7 repelling beads joined by 6 springs into a star with arms of 2, 2 and 2 springs

Classical beads a to g move in a plane. Each of the springs ab, bc, cd, cf, de, fg has the energy r²/2, and each of the 21 pairs of beads adds 1/r, r being their distance. Springs can cross. Enclose the lowest energy E₀.

Bounds are rounded outwards (lower ones down, upper ones up), the best c down, and energies in other dimensions up. Gaps come from the printed bounds.

For any w > 0, 1/r ≥ m(w) − wr²/2 with m = (3/2)w^(1/3), and equality at w = 1/r³. Giving each pair a weight w leaves Σ m(w) plus a quadratic form in the positions, with the matrix Ω = L − L(w), where L is the springs' graph Laplacian and L(w) that of the weights. So Ω ⪰ 0 proves E₀ ≥ Σ m(w).

Equal weights. The degrees are 1, 2, 3, 2, 1, 2, 1, and det(λ − L) = λ(λ² − 3λ + 1)²(λ² − 6λ + 7). Its lowest nonzero root, 0.38197, must cover the eigenvalue 7w of L(w), so w = 0.05456 (rounded down) and E₀ ≥ 11.94.

Paths. There are 6, 6, 6, 3 pairs at graph distances D = 1, 2, 3, 4. Try w = c/D³. By Cauchy–Schwarz a pair's r² is at most D times the sum of r² along a shortest path, so it loads each spring there by c/D², shared equally among such paths. The loads, divided by c, are
bc cd cf: 1 + 3/4 + 4/9 + 2/16 = 2.3194
ab de fg: 1 + 1/4 + 2/9 + 2/16 = 1.5972
Loads up to 1 keep Ω ⪰ 0, so c ≈ 0.4311. The unrounded c gives m ≈ 1.1332, 0.5666, 0.3777, 0.2833 and E₀ ≥ 13.31. Testing Ω directly allows c = 0.5282, for 14.24.

Free weights. E is convex in the Gram matrix of the beads, so its minimum in 6 dimensions is easy to find, and its unrounded distances give the best w, here rounded down.
pairs | D | r | w | m
ab de fg | 1 | 1.155 | 0.648 | 1.29802
bc cd cf | 1 | 1.373 | 0.386 | 1.09216
ac ce cg | 2 | 2.529 | 0.0618 | 0.59304
bd bf df | 2 | 2.379 | 0.0742 | 0.63032
ad af be bg dg ef | 3 | 3.428 | 0.0248 | 0.43743
ae ag eg | 4 | 4.380 | 0.0119 | 0.34246
Ω has the diagonal 0.217, 0.768, 1.657, 0.768, 0.217, 0.768, 0.217, and exact elimination finds only the positive pivots 0.217, 0.196, 0.296, 0.349, 0.0005, 0.002. So E₀ ≥ 14.4925. Weights of 14 digits (<0.01 s) give 14.495106, and with the best of 150 descents in 2D,
14.495106 ≤ E₀ ≤ 14.495107.

Relative to the upper bound, the gap is 18% with equal weights, 8.2% with paths, 1.8% with the best c and under 0.0001% with free weights. The relaxed optimum spans 2 dimensions (numerically), with Σx² = 12.4, 12.4 along its principal axes. In 1D the best found is 17.370.